Sums of squares for the gap of a 6-state chain with a matrix-product ground state

On an infinite chain with the states |0⟩, |1⟩, |2⟩, |3⟩, |4⟩, |5⟩, Ω has amplitudes ⋯A(s₁)A(s₂)⋯, where
A(0) = [[1,0,0], [0,0,0], [0,0,0]]
A(1) = [[0,0,1], [−1,0,0], [0,0,0]]
A(2) = [[1,0,0], [0,−1,0], [0,0,−1]]
A(3) = [[0,1,0], [0,0,0], [−1,0,0]]
A(4) = [[0,0,0], [0,0,0], [0,1,0]]
A(5) = [[0,0,1], [1,0,0], [0,0,0]]
In H = Σhᵢ, each h = P₁ + 3P₂ + P₃ + P₄ + 2P₅ + P₆ acts on 2 adjacent sites. The P's project on the spans of these orthogonal vectors (squared norms in brackets):
P₁: φ₁ = |04⟩ (1); φ₂ = |34⟩ (1); φ₃ = |40⟩ (1); φ₄ = |43⟩ (1); φ₅ = |44⟩ (1)
P₂: φ₆ = |00⟩ − |02⟩ (2); φ₇ = |00⟩ + |02⟩ + |31⟩ − |35⟩ (4); φ₈ = |13⟩ + 2|20⟩ + |53⟩ (6); φ₉ = |00⟩ + |02⟩ + 3|13⟩ − 2|20⟩ + 2|22⟩ + 2|35⟩ + |53⟩ (24); φ₁₀ = 3|00⟩ + 3|02⟩ − |13⟩ − 2|20⟩ − 6|22⟩ − 6|31⟩ + 5|53⟩ (120)
P₃: φ₁₁ = |01⟩ − |05⟩ (2); φ₁₂ = |10⟩ + |50⟩ (2); φ₁₃ = |12⟩ + |21⟩ (2); φ₁₄ = |25⟩ + |52⟩ (2); φ₁₅ = |01⟩ + |05⟩ − |10⟩ + |12⟩ − |21⟩ + |50⟩ (6); φ₁₆ = |01⟩ + |05⟩ + |10⟩ − |25⟩ − |50⟩ + |52⟩ (6)
P₄: φ₁₇ = |03⟩ − |14⟩ (2); φ₁₈ = |23⟩ + |32⟩ (2); φ₁₉ = |30⟩ − |41⟩ (2); φ₂₀ = |03⟩ + |14⟩ − |23⟩ − |30⟩ + |32⟩ − |41⟩ (6); φ₂₁ = |03⟩ + |14⟩ + |30⟩ + |41⟩ + 2|45⟩ − 2|54⟩ (12); φ₂₂ = |03⟩ + |14⟩ + 2|23⟩ − |30⟩ − 2|32⟩ − |41⟩ − 6|45⟩ − 6|54⟩ (84)
P₅: φ₂₃ = |11⟩ − |15⟩ (2); φ₂₄ = |51⟩ − |55⟩ (2); φ₂₅ = |11⟩ + |15⟩ + |51⟩ + |55⟩ (4)
P₆: φ₂₆ = |24⟩ − |33⟩ (2); φ₂₇ = |24⟩ + |33⟩ − 2|42⟩ (6)
Bound the bulk gap Δ.

All bounds are rounded outwards (lower ones down, upper ones up). The percentage width comes from the printed bounds, as does the percentage after “at least”, which is rounded down.

The entries of A(s₁)A(s₂) give the 2-site states that occur in Ω:
(1,1): |00⟩ + |02⟩ − |13⟩ + |20⟩ + |22⟩ − |31⟩ + |35⟩ − |53⟩
(1,2): |03⟩ + |14⟩ + |23⟩ − |32⟩ + |54⟩
(1,3): |01⟩ + |05⟩ − |12⟩ + |21⟩ + |25⟩ − |52⟩
(2,1): −|10⟩ − |12⟩ + |21⟩ − |25⟩ + |50⟩ + |52⟩
(2,2): −|13⟩ + |22⟩ + |53⟩
(2,3): −|11⟩ − |15⟩ + |51⟩ + |55⟩
(3,1): |23⟩ − |30⟩ − |32⟩ − |41⟩ + |45⟩
(3,2): −|24⟩ − |33⟩ − |42⟩
(3,3): |22⟩ − |31⟩ − |35⟩
They span 9 of 36 dimensions. Products of length 2 span all 3×3 matrices and 3 sites have exactly 9 zero-energy states. So on any longer stretch those differ only by their end indices, and Ω is the infinite chain's only one.

The transfer map E(X) = ΣA(s)XA(s)ᵀ is [[2,1,2], [2,1,0], [1,1,1]] on X₁₁,X₂₂,X₃₃, [[−1,0], [−1,−1]] on X₁₂,X₃₁ (likewise transposed) and 1 on X₂₃ (likewise transposed). From (x + 1)⁴(x − 1)²(x³ − 4x² + x − 2) = 0 its top eigenvalue is λ = 3.875, with left eigenvector L = diag(1, 0.5898, 0.6956) and right R = diag(1, 0.6956, 0.5898). The next in modulus is 1, so the correlation length is 0.738.

Upper bound. Superpose, with phases zˣ = e^(ikx), the states in which site x has B in place of A, where B(0) = 0, B(1) = e₂₃, B(2) = −2e₁₃ + 2e₂₁, B(3) = −4e₁₁, B(4) = 2e₁₂ − 2e₃₁, B(5) = 0 in matrix units eᵢⱼ. A term of H feels only the copies with B under it, and each φ with N ≠ 0 contributes (from unrounded λ, L and R, here and below):
φ | N = ⟨φ|BA + zAB⟩ | weight × tr(N†LNR)/‖φ‖²
φ₁ | 2ze₁₂ | 2.782
φ₂ | −2ze₃₂ | 1.936
φ₃ | −2e₃₁ | 2.782
φ₄ | −2e₃₂ | 1.936
φ₆ | 2ze₁₃ | 3.539
φ₇ | −ze₁₃ | 0.4423
φ₈ | 3e₂₁ | 2.654
φ₉ | (−4−6z)e₁₃ + (−3+4z)e₂₁ | 5.676 + 1.769 cos k
φ₁₀ | 12e₁₃ + (−15−12z)e₂₁ | 7.564 + 5.308 cos k
φ₁₃ | (1+z)e₂₃ | 0.3478 + 0.3478 cos k
φ₁₄ | (2−2z)e₂₃ | 1.391 − 1.391 cos k
φ₁₅ | (−3+3z)e₂₃ | 1.043 − 1.043 cos k
φ₁₆ | (−2−2z)e₂₃ | 0.4637 + 0.4637 cos k
φ₁₇ | −2ze₁₁ + (−1+2z)e₂₂ | 3.026 − 0.8205 cos k
φ₁₈ | (−2−2z)e₁₁ + 2e₂₂ + 2ze₃₃ | 5.641 + 4.000 cos k
φ₁₉ | −2e₁₁ + (2−z)e₃₃ | 3.026 − 0.8205 cos k
φ₂₀ | (−1−2z)e₂₂ + (2+z)e₃₃ | 0.6837 + 0.5470 cos k
φ₂₁ | (−2−2z)e₁₁ + (1−6z)e₂₂ + (−6+z)e₃₃ | 3.197 − 0.1538 cos k
φ₂₂ | (6−6z)e₁₁ + (5−14z)e₂₂ + (14−5z)e₃₃ | 3.016 − 2.225 cos k
φ₂₆ | (2+2z)e₁₂ − 2ze₃₁ | 4.174 + 2.782 cos k
φ₂₇ | (−2+2z)e₁₂ + (4+2z)e₃₁ | 3.246 + 0.9275 cos k
The sum 58.57 + 9.691 cos k, over λ²tr(LR) = 27.34, is the energy per site: 1.788 at k = π. Copies 0,1,2,3 sites apart overlap by 3.77, −1.24, 0.385, −0.116, and the Fourier sum of all overlaps is the squared norm per site, 7.361. So Δ ≤ 0.243. The single mode Σₓe^(ikx)(Oₓ − ⟨O⟩)Ω with O = |3⟩⟨0| and k = π gives 1.04. Optimizing B on 1, 2 sites (45, 270 parameters, 0.2 s) gives Δ ≤ 0.237, 0.220 at k = π.

Lower bounds. Let εₘ be the least nonzero level of m consecutive terms with open ends. Terms more than 1 apart commute, so their products are ≥ 0, and ‖h‖ ≤ 3. Squaring the block and adding its translates, as Knabe did, then gives Δ ≥ (mεₘ − 3)/(m − 1), which no length below makes positive. More flexibly, a semidefinite program makes Σᵢⱼhᵢhⱼ/(m − |i − j|) − γΣhᵢ/m + Y⊗1 − 1⊗Y ≥ 0 on the block, where Y acts on the excited states of m − 1 terms, within each class of strings that they connect. Over all translates Y cancels and only distant products are missing, so H² ≥ γH and Δ ≥ γ.
m | largest matrix | εₘ ≥ | unknowns in Y | γ | seconds
2 | 44 | 0.2349 | 71 | fails (≈ −0.13) | 0.1
3 | 232 | 0.2335 | 3173 | 0.196 | 17

What mattered at m = 3. Each version of that inequality is limited by a worst block state (uncertified), whose products at distance 0, 1, … add up to about the best γ, in units of its energy. With Y = 0 it has 25, 50, 25% of its energy on successive terms, whereas Y forces equal shares.
version | % of its energy in the leading parts of h | products by distance | γ
Y = 0 | P₄: 38, P₃: 35, P₂: 25, P₅: 2 | 1.524, −1.947, 0.088 | none
no products beyond distance 1 | P₄: 39, P₁: 18, P₃: 16, P₂: 16, the rest: 11 | 1.3203, −1.2422 | 0.0780
full | P₄: 39, P₁: 22, P₂: 15, P₃: 13, the rest: 11 | 1.312, −1.180, 0.064 | 0.196
The best trial state puts 22, 17, 12, 39, <1, 10% of its energy in P₁, P₂, P₃, P₄, P₅, P₆.

So 0.196 ≤ Δ ≤ 0.220, a width of 11% of the upper bound. The level ε₃ exceeds Δ by at least 6.1%. A ring of 5 sites has gap 0.287 (uncertified), but these bounds are for the infinite chain.